O(4) quantum rotors on the body-centred tetragonal lattice

Each site of the infinite body-centred tetragonal lattice (square layers, each site above the centre of a square) has a unit vector n with 4 components, whose squared angular momentum L² has levels l(l + 2). A site has 4 in-plane bonds and 8 interlayer bonds.
H = ½ Σ L_i² − 0.2 Σ_in-plane n_i·n_j − 0.4 Σ_interlayer n_i·n_j.
Bound the ground-state energy per site, e.

Bounds are rounded outwards (lower ones down, upper ones up). Gaps come from the printed bounds.

Write the coupling as −2n·γn, where the matrix γ has 0.05 on in-plane bonds and 0.1 on interlayer bonds. Then −1 ≤ γ ≤ 1, and dropping L² gives e ≥ −2. Next give each bond the share |γ_ij| of its ends' kinetic energy. Its ground state is rotation invariant, and there it is |γ_ij| times the pendulum L² − 4 cos θ, with cos θ = n_i·n_j, which is tridiagonal on the zonal harmonics C_l, since cos θ C_l = ((l + 2)C_(l+1) + l C_(l−1))/(2l + 2). Its off-diagonal entries are negative, so putting any positive numbers in place of the C_l bounds it by the least ratio of a row's value to its C_l. Successive ratios C_l/C_(l−1) = 0.275, 0.152, 0.111, 1, 1, … give at least −1.102. The shares add up to ½ per site, so e ≥ −0.551.

Completing a square gives L_i² ≥ div F_i − F_i² for any tangent field F_i. For a matrix B = b(γ), let F_i be the part of (Bn)_i tangent to the sphere, and s = n_i·(Bn)_i. Then L_i² ≥ 3(B_ii − s) + s² − (Bn)_i², and s² − 3s ≥ −9/4. What is left of H is a quadratic form in unit vectors, which its extreme eigenvalue bounds, so
e ≥ (3/2) tr b − 9/8 − ½ max(b² + 4γ),
with the trace taken per site and the maximum over −1 ≤ γ ≤ 1. Closed walks, with steps u = 0.05 and v = 0.1, give tr γ² = 4u² + 8v² = 0.09, tr γ³ = 48uv² = 0.024, tr γ⁴ = 36u⁴ + 288u²v² + 216v⁴ = 0.029025, tr γ⁵ = 1440u³v² + 2880uv⁴ = 0.0162 and tr γ⁶ = 400u⁶ + 7200u⁴v² + 26640u²v⁴ + 8000v⁶ ≈ 0.0151, while tr γ = 0.
b = 2 − γ has tr b = 2 and b² + 4γ = 4 + γ² ≤ 5, so e ≥ −0.625.
b = 2.03 − 1.05γ − 0.62γ² has tr b = 1.9742 and b² + 4γ = 4.1209 − 0.263γ − 1.4147γ² + 1.302γ³ + 0.3844γ⁴ ≤ 4.133, so e ≥ −0.231.
b = 2.02 − γ − 0.46γ² − 0.28γ³ has tr b = 1.97188 and b² + 4γ = 4.0804 − 0.04γ − 0.8584γ² − 0.2112γ³ + 0.7716γ⁴ + 0.2576γ⁵ + 0.0784γ⁶ ≤ 4.081, so e ≥ −0.208.
The spherical model's b = √(4 − 4γ) has tr b ≥ 1.9691 by Gauss quadrature, so e ≥ −0.172, which is the spin-wave energy less 9/8.

From above, independent rotors with |ψ|² = exp(κ cos θ) have ⟨cos θ⟩ = m(κ) = I₂(κ)/I₁(κ) and energy (3/8)κm − 2m². At κ = 2, m = 0.4331 and e ≤ −0.050. The bound from a Jastrow state, |ψ|² = exp(−0.55 × potential energy), is only −0.049. Let |ψ|² be the distribution of the directions of Gaussian vectors, each component with covariance R = (4 + 0.12 − 4γ)^(−1/2), plus 0.011 in every entry. Their correlation ρ ≥ 0.0787 and 0.0975 across bonds gives ⟨n_i·n_j⟩ = (9π/32)ρ ₂F₁(½, ½; 3; ρ²) ≥ 0.0695 and 0.0862. The kinetic energy is ⅛ of the Fisher information under rotations, which forgetting the lengths can't raise. So it is at most (3/2)(R_ii (R⁻¹)_ii − 1) ≤ 0.105, and e ≤ 0.105 − 0.4 × 0.0695 − 1.6 × 0.0862 ≤ −0.060.

The table collects the lower bounds, by the degree of b. Gaps to −0.060 are relative to the best trial state's |e|, 0.060.
method | e ≥ | gap | seconds
single bonds | −0.551 | 818% | –
degree 1 | −0.625 | 942% | 0.005
degree 2 | −0.231 | 285% | 0.007
degree 3 | −0.208 | 247% | 0.02
degree 5 | −0.181 | 202% | 0.02
degree 8 | −0.173 | 188% | 0.06
square root | −0.172 | 187% | 0.2
So −0.172 ≤ e ≤ −0.060. Second-order perturbation theory gives −(2 × 0.04 + 4 × 0.16)/12 ≈ −0.060. Spin waves give −2 + 3/2 × 1.969 ≈ 0.95, above a trial state.

With the coupling scaled, and the better lower bound's gap relative to the size of the upper bound:
factor | e ≥ (bonds) | e ≥ (square root) | e ≤ | state | gap
1/8 | −0.01039 | −0.00130 | −0.00093 | Jastrow | 40%
1/4 | −0.04100 | −0.00536 | −0.00368 | Jastrow | 46%
1/2 | −0.1571 | −0.0236 | −0.0140 | Jastrow | 69%
2 | −1.668 | −0.948 | −0.748 | product | 27%
4 | −4.425 | −3.218 | −2.968 | product | 8.4%
16 | −24.19 | −21.31 | −20.95 | product | 1.7%